The transverse-field Ising model on a 15-site fragment of the kagome lattice, at Γ = 0.5

With Pauli matrices on 15 sites, H = C − Γ Σ Xᵢ and C = Σ J ZᵢZⱼ over 22 bonds:
J = 1 on the path 4–5–…–9, 1–4, 1–5, 2–6, 2–7, 3–8, 3–9, 5–10, 6–10, 7–11, 8–11, 10–12, 10–13, 11–14, 11–15, 12–13, 13–14, 14–15
Bound the lowest energy E₀.

Bounds are rounded outwards (lower ones down, upper ones up), and the values g(b) are rounded down before they are summed. Errors come from the printed bounds.

C is least, −8, in 2196 configurations, such as {1,4,6,8,10,12,14} down, which frustrates 1–4, 2–7, 3–9, 6–10, 7–11, 10–12, 11–15. So −8 − 15×0.5 = −15.5 ≤ E₀ ≤ −8. Give each site half of its bonds' energy, of size at most ½Σ|J|. Xᵢ anticommutes with that, so E₀ ≥ −7×√(0.5² + 1²) − 2×√(0.5² + 1.5²) − 6×√(0.5² + 2²) ≥ −23.358. That ignores frustration. Sharing out only 0.1C, and bounding the rest by C's minimum, E₀ ≥ −0.9×8 − 7×√(0.5² + 0.1²) − 2×√(0.5² + 0.15²) − 6×√(0.5² + 0.2²) ≥ −15.045.

No off-diagonal element is positive, so E₀ ≥ min Hψ/ψ over configurations, for any ψ > 0 (Barta). Take ψ = r^(C/2) with r = 0.61. If flipping site i raises C by 2bᵢ, then Hψ/ψ = Σ g(bᵢ) with g(b) = −b/2 − 0.5×0.61ᵇ, which is at least −2.07 at b = 4, −1.614 at 3, −1.187 at 2, −0.805 at 1, −0.5 at 0, −0.32 at −1, −0.344 at −2, −0.703 at −3, −1.612 at −4. The worst configuration at each value of C:
C | configurations | down spins of the worst | Hψ/ψ
−8 | 2196 | {1,4,6,8,10,12,14} | 2g(4) + 2g(3) + g(2) + 10g(0) ≥ −13.555
−6 | 2178 | {1,2,3,10,11} | 2g(4) + 3g(2) + 8g(0) + 2g(−1) ≥ −12.341
−4 | 5064 | {2,5,11,13} | 2g(4) + g(3) + g(2) + g(1) + 7g(0) + 3g(−2) ≥ −12.278
−2 | 5142 | {1,3,7,10} | 2g(4) + 2g(2) + 7g(0) + g(−1) + 2g(−2) + g(−3) ≥ −11.725
0 | 5164 | {1,4,6,10,12,14} | g(4) + 2g(3) + g(2) + 6g(0) + 4g(−2) + g(−4) ≥ −12.473
2 | 5042 | {1,2,3,10} | g(4) + 3g(2) + 5g(0) + g(−1) + 3g(−2) + g(−3) + g(−4) ≥ −11.798
4 | 2800 | {3,11,13} | g(4) + g(3) + g(2) + g(1) + 4g(0) + 5g(−2) + 2g(−4) ≥ −12.62
6 | 2870 | {1,2,10} | g(4) + 2g(2) + 4g(0) + g(−1) + 4g(−2) + g(−3) + 2g(−4) ≥ −12.067
8 | 940 | {1,12,14} | g(3) + 2g(2) + g(1) + 2g(0) + 6g(−2) + 3g(−4) ≥ −12.693
10 | 950 | {1,10} | g(4) + g(2) + 3g(0) + g(−1) + 5g(−2) + g(−3) + 3g(−4) ≥ −12.336
12 | 200 | {12,14} | g(3) + g(2) + g(1) + g(0) + 7g(−2) + 4g(−4) ≥ −12.962
14 | 178 | {1,3} | 2g(2) + 2g(0) + 5g(−2) + 2g(−3) + 4g(−4) ≥ −12.948
16 | 20 | {13} | g(3) + g(0) + g(−1) + 7g(−2) + 5g(−4) ≥ −12.902
18 | 22 | {1} | g(2) + g(0) + 6g(−2) + 2g(−3) + 5g(−4) ≥ −13.217
22 | 2 | {} | 7g(−2) + 2g(−3) + 6g(−4) ≥ −13.486
So Barta's bound is E₀ ≥ −13.555.

The eigenvector certifies −12.66278 ≤ E₀ ≤ −12.66277. It has mean X ≈ 0.72, and weight ≈ 0.80 on the 2196 minima of C. Optimized Barta and Rayleigh bounds, with sizes counted after symmetry, and errors from that upper end relative to the 4.66277 that it gains below −8:
  log ψ ∝ C (1 parameter): −13.551 (19%) and −12.543 (2.6%)
  a weight per bond (11 parameters, 0.1 s): −13.220 (12%) and −12.592 (1.5%)
  + ZᵢZⱼ at distance 2 (23 parameters, 0.4 s): −12.912 (5.3%) and −12.650 (0.27%)
  + all ZᵢZⱼ (43 parameters, 0.4 s): −12.867 (4.4%) and −12.6546 (0.18%)
  + any function of each bᵢ (50 parameters, 2 s): −12.747 (1.8%) and −12.6602 (0.055%)
Minimizing ⟨H⟩ subject only to ⟨O†O⟩ ≥ 0 needs no enumeration. It gives −13.885 (26%; 136 moments) with O spanned by 1 and single Paulis, −13.389 (16%; 328 moments) with bond ZZ too and −12.697 (0.73%; 2270 moments, 3 s) with all bond strings.

The two simple lower bounds at other fields, each retuned, with wC shared out among the sites and the rest bounded by C's minimum:
Γ | w | anticommutation ≥ | r | Barta ≥ | E₀ ≤
0.25 | 0.05 | −11.53 | 0.51 | −10.67 | −10.13
1 | 0.25 | −22.06 | 0.717 | −19.78 | −18.61
3 | 0.75 | −50.18 | 0.865 | −47.49 | −46.57
10 | 1 | −151.77 | 0.9531 | −150.91 | −150.52